Boundary terms in a cluster bound for the Kondo lattice model on a two-dimensional net with triangles, four-rings and three sites per cell at n = 10/9

Spin-½ electrons move on an infinite two-dimensional lattice with sites A, B and C in each cell. Each site i also has a localized spin ½, labelled i′. Each cell's bonds, with the far end's cell offset in brackets, are of three types:
  α: A–B, A–C, A–B(1,0), A–C(1,0)
  β: B–C
  γ: C–B(0,1), C–B(1,1)
Coordination numbers are 4 for A, and 5 for B and C.

  H = −Σ_bonds t T_ij + Σ_sites J_K S_i·S_i′,

with T_ij = Σ_σ (c†_iσ c_jσ + h.c.), n_i = n_i↑ + n_i↓ and S_i the spin at i. Here t = 1 and J_K = 2. There are n = 10/9 electrons per site, or 10/3 per cell, and e is the ground-state energy per site.

Take the cluster A00 B00 C00 B11, with sites numbered 1 to 4 in that order. Sites are named by position, so B10 is site B of cell (1,0). Which equalities between the means of equivalent operators raise its lower bound on e most, starting from equal weights?

Bounds are rounded outwards (lower ones down, upper ones up). Gaps and percentages come from the printed numbers.

Averaging a ground state over the lattice's symmetries keeps its energy and gives equivalent terms equal means. The equivalent sites are B ~ C. So if a cluster operator h has the same total coefficient, for each type of term, as one cell of H − μ Σ n_i, then 3e − (10/3)μ = ⟨h⟩, which is at least the lowest level λ of h over all sectors of particle number and Sᶻ. Each bound has its own best μ, and a cluster's means refer to a mixture of the lowest states of h with the right density. The cluster has the bonds α 12 13, β 23, γ 34. Equal weights give
  h = −2(T_12 + T_13 + T_34) − T_23 + 2 S_1·S_1′ + (4/3)(S_2·S_2′ + S_3·S_3′ + S_4·S_4′) − μ[n_1 + (2/3)(n_2 + n_3 + n_4)],
and e ≥ −3.0617 at μ ≈ 1.65. The largest sector has 346 states. Some of the means that should agree are (uncertified)
  S_2·S_2′ −0.337, S_3·S_3′ −0.141, S_4·S_4′ −0.199;
  T_12 1.229, T_13 0.884;
  n_2 1.063, n_3 0.962, n_4 1.233.

Upper bounds come from trial states. Uncorrelated sites, filled at random so as to minimize just the on-site terms, have energy −4/3. A Fermi sea among frozen local spins (hardly any net spin) gives e ≤ −1.7904. Separate strips holding 11/14 of the bonds, in matrix-product states of bond dimension 120, give e ≤ −1.9825. A gap is the distance from a lower bound to −1.9825, relative to the energy −4/3 + 1.9825 ≈ 0.6492 gained over the uncorrelated sites.

If operators F and G are equivalent in the lattice, a multiple of F − G may be added to h, and the best one forces ⟨F⟩ = ⟨G⟩. We write d_i = n_i↑ n_i↓, Y_ij = Σ_σ (c†_iσ c_jσ + h.c.)(n_i,−σ − n_j,−σ)² and S_ij = ½ c†_i σ c_j + h.c. (σ being the Pauli matrices). For the five types of operator whose means disagree most, among simple ones on up to three orbitals, imposing just the most violated relation gives
  T_12 − T_13, with mean 0.345: e ≥ −3.0429;
  Y_12 − Y_13, with mean 0.316: e ≥ −3.0475;
  n_3 T_12 − n_2 T_13, with mean 0.283: e ≥ −3.0550;
  n_1 S_1′·S_3′ − n_1 S_1′·S_2′, with mean 0.275: e ≥ −3.0587;
  n_2 S_1′·S_3′ − n_3 S_1′·S_2′, with mean 0.274: e ≥ −3.0584.
Each step below makes such trials and keeps the best, reoptimizing all coefficients. An arrow is a translation, and ~ another symmetry.
step | F | G | their sites | ⟨F⟩, ⟨G⟩ before | both after | lower bound | its rise as a share of the starting gap
1 | T_12 | T_13 | A00 B00 ~ A00 C00 | 1.229, 0.884 | 1.065 | −3.0429 | 1.7%
2 | S_3·S_3′ | S_2·S_2′ | C00 ~ B00 | −0.124, −0.409 | −0.193 | −2.9995 | 4.0%
3 | S_1′·S_12 | S_1′·S_13 | A00 B00 ~ A00 C00 | 0.298, 0.002 | 0.102 | −2.9606 | 3.6%
4 | n_4 | n_3 | B11 ~ C00 | 1.260, 0.963 | 1.066 | −2.9454 | 1.4%
5 | S_3′·S_23 | S_2′·S_23 | C00 B00 ~ B00 C00 | 0.225, 0.017 | 0.096 | −2.9355 | 0.9%
6 | d_2 | d_4 | B00 → B11 | 0.395, 0.226 | 0.263 | −2.9219 | 1.3%
7 | S_2·S_2′ | S_4·S_4′ | B00 → B11 | −0.189, −0.290 | −0.200 | −2.9104 | 1.1%
8 | n_4 S_3′·S_4′ | n_3 S_3′·S_4′ | B11 C00 ~ C00 B11 | −0.508, −0.573 | −0.656 | −2.9062 | 0.4%
9 | S_2′·S_12 | S_3′·S_13 | B00 A00 ~ C00 A00 | 0.150, 0.051 | 0.070 | −2.9034 | 0.3%
10 | S_1′·S_3′ | S_1′·S_2′ | A00 C00 ~ A00 B00 | −0.121, −0.298 | −0.162 | −2.9022 | 0.1%
11 | n_3 S_1·S_3′ | n_2 S_1·S_2′ | C00 A00 ~ B00 A00 | 0.040, −0.003 | 0.011 | −2.9003 | 0.2%
12 | n_1 n_2 | n_1 n_3 | A00 B00 ~ A00 C00 | 1.107, 1.072 | 1.085 | −2.8997 | 0.1%

Steps 3, 5, 6, 8, 9, 10, 11 and 12 bring in operators that h did not contain. Rounded to three decimals, the final certificate, at μ = 1.612, adds to h
  0.73(T_12 − T_13) + 2.007(S_3·S_3′ − S_2·S_2′) + 0.703(S_1′·S_12 − S_1′·S_13) + 0.734(n_4 − n_3) + 0.165(S_3′·S_23 − S_2′·S_23) + 0.158(d_2 − d_4) + 0.916(S_2·S_2′ − S_4·S_4′) + 0.289(n_4 S_3′·S_4′ − n_3 S_3′·S_4′) + 0.139(S_2′·S_12 − S_3′·S_13) + 0.086(S_1′·S_3′ − S_1′·S_2′) + 0.257(n_3 S_1·S_3′ − n_2 S_1·S_2′) + 0.097(n_1 n_2 − n_1 n_3).
With 0, 1, 2, … electrons the lowest levels are about −0.07, −6.87, −11.70, −13.38, −14.072, −14.073, −13.98, −13.24, −9.75. The proved minimum gives e ≥ [−14.0728 + 1.612 × 10/3]/3 ≥ −2.8999. A separate certificate, not shown, has less rounded coefficients, and its own minimum over all particle numbers gives −2.8997.

Optimizing the weights of H's terms imposes 5 relations and gives −2.9433. Whole families (on any orbitals, primed or not), with P_ij = c†_i↑ c†_i↓ c_j↓ c_j↑ + h.c., X_ij = Σ_σ (c†_iσ c_jσ + h.c.) n_i,−σ and R_kij = c†_k↑ c†_k↓ (c_i↓ c_j↑ + c_j↓ c_i↑) + h.c., add to that:
family | more relations | lower bound | share of that gap closed
+ S_k·S_ij | 6 | −2.9058 | 3.9%
+ n_k S_i·S_j | 17 | −2.9058 | 3.9%
+ d_k S_i·S_j | 17 | −2.9106 | 3.4%
+ S_i·S_j | 6 | −2.9229 | 2.1%
+ X_ij | 4 | −2.9349 | 0.9%
+ n_i d_j | 4 | −2.9383 | 0.5%
+ Y_ij | 1 | −2.9402 | 0.3%
+ d_i d_j | 1 | −2.9409 | 0.2%
+ d_i | 2 | −2.9419 | 0.1%
+ P_ij | 1 | −2.9424 | 0.1%
+ n_i n_j | 1 | −2.9425 | 0.1%
+ the families on up to two orbitals together | 20 | −2.9149 | 3.0%
+ the families on up to three orbitals together | 63 | −2.8947 | 5.1%
The first eight families' largest mismatches at the optimized weights are S_1′·S_12 0.299 against S_1′·S_13 0.041; n_1 S_1′·S_3 0.029 against n_1 S_1′·S_2 −0.126; d_3 S_1·S_1′ −0.083 against d_2 S_1·S_1′ −0.141; S_1′·S_3 0.039 against S_1′·S_2 −0.050; X_12 0.673 against X_13 0.593; n_3 d_1 0.200 against n_2 d_1 0.168; Y_13 0.700 against Y_12 0.643; d_1 d_3 0.031 against d_1 d_2 0.017.
The families d_k T_ij, n_k T_ij and R_kij, with three relations in all, gain next to nothing alone and have no row. The last row took 5 s from a warm start, and the twelve chosen relations reach 97% of its gain over their starting point.

The gap 0.9122 of the best bound splits among the terms of H by the difference of their uncertified means:
term | coefficient per site | mean in the bound | in the best trial state | part of the gap
S_i·S_i′ on A | 2/3 | −0.272 | −0.535 | −0.175
S_i·S_i′ on B and C | 4/3 | −0.189 | −0.461 | −0.363
T_ij on α bonds | −4/3 | 1.062 | 0.408 | 0.872
T_ij on β bonds | −1/3 | 0.305 | 0.563 | −0.086
T_ij on γ bonds | −2/3 | 1.416 | 0.420 | 0.664

Result: −2.8947 ≤ e ≤ −1.9825, a gap of 141%. The lower bound comes from adding the families on up to three orbitals together, by a separate certificate that is not shown. The best mean-field energy found, −1.7904, is too high by 0.1921 to 1.1043.